Casimir bounds for spins 2 on a polyhedron of 12 triangles and 8 quadrilaterals

All 16 sites have spin s = 2. H = Σ J Sᵢ·Sⱼ over 34 bonds:
J = 1 on the path 1–2–…–16, 1–3, 1–7, 2–4, 2–8, 3–6, 5–8, 5–12, 6–12, 6–13, 6–16, 7–16, 8–12, 8–16, 9–12, 9–16, 10–15, 11–14, 11–15, 13–16
Bound E₀, the lowest of its 1.5×10¹¹ energies, by splitting H into solvable pieces.

Bounds are rounded outwards (lower ones down, upper ones up). Gaps, the slack and its shares come from the printed numbers.

If H is a sum of pieces, E₀ is at least the sum of their lowest eigenvalues. S(A) sums the spins on the sites A, so S(A)² = Σ s(s+1) + 2Σ Sᵢ·Sⱼ. Two such spins of sizes a and b, coupled to c (written a ⊗ b → c), have S(A)·S(B) = [c(c+1) − a(a+1) − b(b+1)]/2. Images are under the 8 symmetries generated by (2 3)(6 8)(9 13)(10 14), (1 4)(5 7)(11 15)(12 16) and (1 14 4 10)(2 15 3 11)(5 9 7 13)(6 12 8 16).

Minimizing each bond, E₀ ≥ −34×2×(2 + 1) = −204. That would need S₆·S(3,5,7,12,13,16) = −6×6 = −36, below its minimum −26.

A star is a site with some of its neighbours. A linear program shares the couplings among stars:
  0.5 S₆·S(3,5,7,12,13,16) ≥ −0.5×2×(12 + 1) = −13; likewise S₈·S(2,5,7,9,12,16), S₁₂·S(5,6,8,9,11,13) and S₁₆·S(6,7,8,9,13,15)
  0.5 S₂·S(1,3,4,8) ≥ −0.5×2×(8 + 1) = −9; likewise S₃·S(1,2,4,6), S₁₁·S(10,12,14,15) and S₁₅·S(10,11,14,16)
  0.5 S₅·S(4,6,8,12) ≥ −0.5×2×(8 + 1) = −9; likewise S₇·S(1,6,8,16), S₉·S(8,10,12,16) and S₁₃·S(6,12,14,16)
  0.5 S₁·S(2,3,7) ≥ −0.5×2×(6 + 1) = −7; likewise S₄·S(2,3,5), S₁₀·S(9,11,15) and S₁₄·S(11,13,15)
Pairs in several pieces get their full J: 2×0.5 = 1 on 1–2, 1–7, 2–3, 2–8, 5–6, 5–12, 6–12 (and pairs equivalent by symmetry). So E₀ ≥ −4×13 − 4×9 − 4×9 − 4×7 = −152. No weights do better: ⟨Sᵢ·Sⱼ⟩ = −4 on 1–2, 2–3, 5–6, 5–12, 6–12; −6 on 1–7, 2–8 (and images) obeys all such inequalities at this energy. But it makes S(1,2,3)² = 18 + 2×(−3×4) = −6, below its minimum 0.

Adding triangles:
  0.5 S₁·S(2,7) ≥ −0.5×2×(4 + 1) = −5 [8 images]
  0.25 S(1,2,3)² ≥ 0; likewise S(2,3,4)², S(10,11,15)² and S(11,14,15)²
  0.25 S(5,6,12)² ≥ 0 [8 images]
  0.5 S₆·S(3,5) ≥ −0.5×2×(4 + 1) = −5 [8 images]
Pairs in several pieces get their full J: 2×0.5 = 1 on 1–2, 1–7, 2–3, 2–8, 5–6, 5–12, 6–12 (and pairs equivalent by symmetry). Subtract the squares' s(s+1) terms, 9×6 = 54. So E₀ ≥ −8×5 − 8×5 − 54 = −134. Bicliques such as S(6,8)·S(5,7,12,16) gain nothing.

Any state's mean energy bounds E₀ from above. A collinear state with 2, 3, 5, 7, 9, 11, 13, 15 down frustrates 2–3, 6–12, 6–16, 8–12, 8–16, 11–15 and gives −28×4 + 6×4 = −88. In a coupled state Sᵢ acts as gᵢS(A) (projection theorem), with g = 1 at first. Joining A to B adds the energy K times the product S(A)·S(B), where K = Σ J gᵢgⱼ over the bonds between them:
  Align S(1,4,8) to 6: g = 1/3.
  Align S(3,5,7) to 6: g = 1/3.
  Align S(9,11,13) to 6: g = 1/3.
  Align S(10,14,16) to 6: g = 1/3.
  S(1,4,8) with S₂, 6 ⊗ 2 → 4: product (20 − 42 − 6)/2 = −14, K = 3×1×(1/3) = 1, energy −14; g scales by (42 − 14)/20 = 7/5 and −2/5.
  S(3,5,7) with S₆, 6 ⊗ 2 → 4: product (20 − 42 − 6)/2 = −14, K = 3×1×(1/3) = 1, energy −14; g scales by (42 − 14)/20 = 7/5 and −2/5.
  S(1,2,4,8) with S(3,5,6,7), 4 ⊗ 4 → 0: product (0 − 20 − 20)/2 = −20, K = 6×1×(7/15)×(7/15) + 1×(−2/5)×(7/15) = 1.12, energy −22.4.
  S(9,11,13) with S₁₂, 6 ⊗ 2 → 4: product (20 − 42 − 6)/2 = −14, K = 3×1×(1/3) = 1, energy −14; g scales by (42 − 14)/20 = 7/5 and −2/5.
  S(9,11,12,13) with S₁₅, 4 ⊗ 2 → 6: product (42 − 20 − 6)/2 = 8, K = 1×(7/15) = 7/15, energy 56/15; g scales by (20 + 8)/42 = 2/3 and 1/3.
  S(9,11,12,13,15) with S(10,14,16), 6 ⊗ 6 → 0: product (0 − 42 − 42)/2 = −42, K = 6×1×(14/45)×(1/3) + 3×1×(1/3)×(1/3) = 43/45, energy −602/15.
So E₀ ≤ −3×14 − 22.4 + 56/15 − 602/15 = −100.8, with S = 0.

method | certified E₀ | relative gap to −104.95
34 bonds | ≥ −204.00 | 94%
+ 332 stars | ≥ −152.00 | 45%
+ 12 triangles | ≥ −134.00 | 28%
+ 35 bicliques | ≥ −134.00 | 28%
+ mixtures of S(A)², S(B)², S(A)·S(B) on pairs, ≤ 6 connected sites, stars or bicliques (0.4 s) | ≥ −112.84 | 7.5%
SDP, ⟨O†O⟩ ≥ 0 for O linear in the spins (26 moments, <0.1 s) | ≥ −136.99 | 31%
SDP, O quadratic (1112 moments, 3 s) | ≥ −105.90 | 0.91%
collinear | ≤ −88.00 | 16%
coupled | ≤ −100.80 | 4.0%
matrix-product state (80 multiplets kept, S = 1, 7 s) | ≤ −104.95 | 0

Uncertified ⟨Sᵢ·Sⱼ⟩, averaged over images, in the matrix-product state (coupled state in brackets): −4.50 (−4.51) on 1–2, −4.55 (−4.36) on 1–7, 3.74 (3.73) on 2–3, −4.62 (−4.67) on 2–8, −4.19 (−4.51) on 5–6, −0.99 (0.00) on 5–12, −0.56 (0.00) on 6–12. The last split's slack, −104.95 + 134 = 29.05, divides among its pieces by how far their means in that state (from unrounded correlations) exceed their minima:
piece | mean | minimum | share with images
0.25 S(5,6,12)² | 1.63 | 0 | 45%
0.25 S(1,2,3)² | 1.87 | 0 | 26%
0.5 S₆·S(3,5) | −4.41 | −5 | 16%
0.5 S₁·S(2,7) | −4.53 | −5 | 13%